Is there a gap in a qutrit chain with the moves 012 ↔ 102 ↔ 111 and 211 ↔ 220?

Each site of an infinite chain has the states |0⟩, |1⟩, |2⟩, and H = Σhᵢ, where hᵢ acts on 3 consecutive sites as P₁ + P₂ + 2P₃, with orthogonal projectors on
P₁: 3|012⟩ − 2|102⟩ − |111⟩
P₂: |211⟩ + 2|220⟩
P₃: the span of |011⟩, |021⟩, |200⟩
Bound Δ, the infimum of the positive spectrum over all finite defects and domain walls between zero-energy states.

All bounds are rounded outwards (lower ones down, upper ones up).

The moves conserve the count N(1) + 2N(2). Up to period 3, the repeating patterns on which no term acts are 0, 2, 01, 02, 12, 001 and 122.

Upper bounds. H maps a finite defect in such patterns only to other shapes and positions of it, and any positive level among these is at least Δ. A search of thousands of defects for low levels gave these examples:
- …222 0211 222…, …222 0220 222…, …222 11211 222… and …222 11220 222… form a closed class, which stays in place. On it 5H = [[15,2,2,0], [2,8,0,2], [2,0,2,2], [0,2,2,5]]. Here the lowest level is at most 0.1180, a root of 25x³ − 125x² + 150x − 16.
- …2121 02 000…, …2121 11 000…, …1212 012 000… and …1212 201 000… form a closed class, which stays in place. On it 70H = [[160,10,−30,0], [10,19,−15,28], [−30,−15,185,0], [0,28,0,56]]. Here the lowest level is at most 0.03840, a root of 70x³ − 280x² + 219x − 8.
- …222 1222 0101… belongs to a closed class of 38 shapes, which stays in place. Here there is 1 zero mode, and the next level is at most 0.01554.
- …2121 020 222… reaches more than 1000 shapes. Keeping 3, 10, 40, 200, 1000 of them, always adding the narrowest neighbour (widths up to 3, 4, 6, 11, 21), and minimizing ⟨H²⟩/⟨H⟩, which ignores zero modes, gives Δ ≤ 0.870, 0.0592, 0.0141, 0.0141, 0.0141.

On 4 sites, h₁+h₂ splits the strings on which it acts into connected classes. Those with the lowest nonzero levels are:
0012 0102 0111: [[9,−6,−3], [−6,4,2], [−3,2,29]]/14, characteristic polynomial x(7x² − 21x + 13), eigenvalues 0, (21 − √77)/14, (21 + √77)/14
0121 1012 1021 1102 1111: [[9,0,−6,0,−3], [0,9,0,−6,−3], [−6,0,32,0,2], [0,−6,0,4,2], [−3,−3,2,2,2]]/14, characteristic polynomial x²(196x³ − 784x² + 867x − 278), eigenvalues 0 (×2), 0.584, 1.01, 2.41
0211 0220: [[11,2], [2,4]]/5, characteristic polynomial 5x² − 15x + 8, eigenvalues (15 − √65)/10, (15 + √65)/10
2110 2200: [[1,2], [2,14]]/5, characteristic polynomial 5x² − 15x + 2, eigenvalues (15 − √185)/10, (15 + √185)/10

On 5 sites, h₁+h₂+h₃ has these lowest classes:
01200 10200 11100: [[37,−6,−3], [−6,32,2], [−3,2,1]]/14, characteristic polynomial (x − 2)(7x² − 21x + 1), eigenvalues (21 − √413)/14, 2, (21 + √413)/14
the 12 strings connected to 01202: eigenvalues 0 (×3), 0.0351, 0.453, 0.589, 0.860, …
12110 12200 (and 4 more with this spectrum): [[1,2], [2,14]]/5, characteristic polynomial 5x² − 15x + 2, eigenvalues (15 − √185)/10, (15 + √185)/10
20012 20102 20111: [[37,−6,−3], [−6,4,2], [−3,2,29]]/14, characteristic polynomial (x − 2)(7x² − 21x + 4), eigenvalues (21 − √329)/14, 2, (21 + √329)/14
20121 21012 21021 21102 21111 22002 22011: [[45,0,−30,0,−15,0,0], [0,45,0,−30,−15,0,0], [−30,0,160,0,10,0,0], [0,−30,0,34,10,28,0], [−15,−15,10,10,24,0,28], [0,0,0,28,0,196,0], [0,0,0,0,28,0,196]]/70, eigenvalues 0.0844, 0.126, 0.596, 1.05, …
20122 21022 21112 22012 22102 22111 22201: [[45,−30,−15,0,0,0,0], [−30,20,10,0,0,0,0], [−15,10,19,28,0,0,0], [0,0,28,101,−30,−15,0], [0,0,0,−30,20,10,0], [0,0,0,−15,10,19,28], [0,0,0,0,0,28,56]]/70, characteristic polynomial x³(4900x⁴ − 19600x³ + 26740x² − 14280x + 2241), eigenvalues 0 (×3), 0.263, 0.981, 1.02, 1.74

Lower bounds. Let εₘ be the least nonzero level of m consecutive terms with open ends. Terms more than 2 apart commute, so their products are ≥ 0, and ‖h‖ ≤ 2. Squaring the block and adding its translates, as Knabe did, then gives Δ ≥ (mεₘ − 2² × 2)/(m − 2), which no length below makes positive. A semidefinite program also looks for a γ for which H² − γH splits into positive m-term pieces and positive distant products, so Δ ≥ γ.
m | largest matrix | εₘ ≥ | in the class of | unknowns in the program | γ | seconds
3 | 12 | 0.0351 | 01202 | 37 | fails (≈ −1.1) | 0.07
4 | 25 | 0.0105 | 012020 | 238 | fails (≈ −0.75) | 0.2
5 | 54 | 0.00526 | 0120121 | 1354 | fails (≈ −0.17) | 2
6 | 125 | 0.00387 | 01201212 | 7689 | fails (≈ −0.093) | 81

So Δ ≤ 0.0141, and none of these lower bounds is positive.